TM gap above band 4 of a rectangular photonic crystal of round rods, with plane group p2gg

Light in the plane of an infinite crystal obeys −∇²E = (2πν)² εE, for the field perpendicular to the plane, where ν is 1 over the vacuum wavelength. The cell is spanned by perpendicular vectors of lengths 1 and 1.5. With centres in fractional coordinates, ε = 16 in discs of radius 0.12 centred at (0.15, 0.6), (0.35, 0.1), (0.65, 0.9) and (0.85, 0.4); ε = 16 in discs of radius 0.09 centred at (0, 0) and (1/2, 1/2); and ε = 1 elsewhere. Bound max ν₄(k) and min ν₅(k) over the Brillouin zone.

Bounds, including that on |k|, are rounded outwards (lower ones down, upper ones up). So are the percentages that bound gap/midgap, which come from the printed bounds on ν.

Wave vectors are listed in the reciprocal basis, so exp(2πi G·r) is periodic for integers G = (h, j), and |G|² = h² + (4/9)j². The discs fill f = 4×π×0.12²/1.5 ≈ 0.1206 and 2×π×0.09²/1.5 ≈ 0.03393 of the cell. So ε has mean 3.318 and Fourier coefficients 15 × Σ f F S, where F = 2J₁(x)/x at x = 2π|G| × radius, and S is the mean of exp(−2πi G·r) over the centres. These are the first few, with each entry calculated from unrounded values:

G | G² | x | F | S | coefficient
(0, 1) | 4/9 | 0.50, 0.38 | 0.969, 0.982 | 0, 0 | 0
(1, 0) | 1 | 0.75, 0.57 | 0.931, 0.961 | 0, 0 | 0
(1, 1) | 13/9 | 0.91, 0.68 | 0.901, 0.943 | −0.476, 1 | −0.295
(0, 2) | 16/9 | 1.01, 0.75 | 0.879, 0.931 | 0.309, 1 | 0.965
(1, 2) | 25/9 | 1.26, 0.94 | 0.815, 0.893 | −0.769, 0 | −1.135
(2, 0) | 4 | 1.51, 1.13 | 0.741, 0.848 | −0.309, 1 | 0.017
(0, 3) | 4 | 1.51, 1.13 | 0.741, 0.848 | 0, 0 | 0

Write [g] for a function's matrix in the kept plane waves. Ritz's method, with [ε], gives upper bounds. By Cauchy–Schwarz, multiplication by a positive g is at least the operator that is [1/g]⁻¹ on those waves and 0 on the rest. Apply that to g = c − ε, with a constant c > 16. The omitted waves then decouple and see ε = c. So replacing [ε] by c − [1/g]⁻¹ gives lower bounds, so long as each omitted wave has |k + G|² ≥ cν².

Symmetry and time reversal leave 1/4 of the zone, a quadrilateral with corners Γ = (0, 0), Y = (0, 1/2), X = (1/2, 0) and S = (1/2, 1/2). There |k| ≤ 0.601, so c = (least omitted |G| − 0.601)²/0.51², rounded down, serves up to ν = 0.51. Where a coarse search puts the edges:

waves | next G² | c | ν₄ at Γ | ν₅ at Γ | time
15 | 4 | 7.52 | ≤ 0.448, no lower bound | ≤ 0.511, no lower bound | 4 ms
47 | 97/9 | 27.6 | [0.385, 0.414] | [0.416, 0.473] | 12 ms
133 | 256/9 | 86.1 | [0.4054, 0.4091] | [0.4545, 0.4596] | 42 ms
349 | 676/9 | 250 | [0.40798, 0.40865] | [0.4577, 0.4590] | 0.3 s

With 349 waves, the symmetry points and corners have:

k | vacuum ν² | ν₄ | ν₅
Γ | 0, 4/9 (×2), 1 (×2) | [0.407, 0.409] | [0.457, 0.459]
Y | 1/9 (×2), 1 (×2), 10/9 (×4) | [0.398, 0.400] | [0.471, 0.473]
X | 1/4 (×2), 25/36 (×4) | [0.350, 0.352] | [0.465, 0.467]
S | 13/36 (×4), 5/4 (×4) | [0.312, 0.313] | [0.475, 0.477]

The quadratic form is convex in k. So on a triangle, the top Ritz value in the centre's four lowest states is greatest at a corner, and bounds ν₄ from above. Five triangles give ν₄ ≤ 0.4306, as the worst cell keeps the better bound that the same test gave on a larger cell, from which it was cut:

corners | its ν there | bound kept from a larger cell
Γ, Y, (1/4, 1/4) | 0.4190, 0.4158, 0.3871 | –
Γ, (1/4, 0), (1/4, 1/4) | 0.4291, 0.3668, 0.3892 | –
(1/4, 0), X, (1/4, 1/4) | 0.3691, 0.3707, 0.3790 | –
(1/4, 1/4), Y, S | 0.3809, 0.4404, 0.3428 | 0.4306 on Γ, Y, S
(1/4, 1/4), X, S | 0.3865, 0.3793, 0.3314 | –

For ν₅, take the lower-bound form, replace it by its tangent in k at the centre, and add a large penalty, of rank four, on its own four lowest states there. The least eigenvalue is then at most ν₅², and concave in k, so it's least at a corner. Five triangles give ν₅ ≥ 0.4418:

corners | its ν there
Γ, Y, (1/4, 1/4) | 0.4458, 0.4601, 0.4556
Γ, (1/4, 0), (1/4, 1/4) | 0.4418, 0.4650, 0.4595
(1/4, 0), X, (1/4, 1/4) | 0.4643, 0.4509, 0.4639
(1/4, 1/4), Y, S | 0.4640, 0.4453, 0.4535
(1/4, 1/4), X, S | 0.4591, 0.4487, 0.4644

Now bisect the worst cell repeatedly, each half keeping its parent's bound if that is better.

triangles | max ν₄ ≤ | min ν₅ ≥ | gap/midgap ≥ | time
2 + 2 | 0.4594 | 0.4149 | not proved | 0.2 s
5 + 5 | 0.4306 | 0.4418 | 2.5% | 0.5 s
20 + 20 | 0.4112 | 0.4555 | 10.2% | 2.0 s
80 + 80 | 0.4087 | 0.4577 | 11.3% | 8.7 s

So 0.4087 < ν < 0.4577 has no TM mode. Conversely ν₄ ≥ 0.40798 at Γ and ν₅ ≤ 0.4590 there too, which encloses both edges and limits the ratio to 11.8%. Before rounding, the cutoff's uncertainty in those two levels makes up nearly all of the enclosures' combined width. Those two Ritz states hold 94% and 89% of their electric energy where ε = 16.

TE modes fill this gap: band 2 runs from below 0.289 at Y to above 0.504 at Γ.

With 147 waves and other sizes:

radius | max ν₄ | min ν₅
0.105, 0.075 | [0.435, 0.442] | [0.500, 0.511]
0.115, 0.085 | [0.413, 0.420] | [0.467, 0.475]
0.125, 0.095 | [0.394, 0.400] | [0.439, 0.446]
0.135, 0.105 | [0.378, 0.384] | [0.415, 0.421]

Raising ε anywhere lowers every frequency, so 0.42 < ν < 0.439 stays free of TM modes even if each radius errs independently by up to 0.005.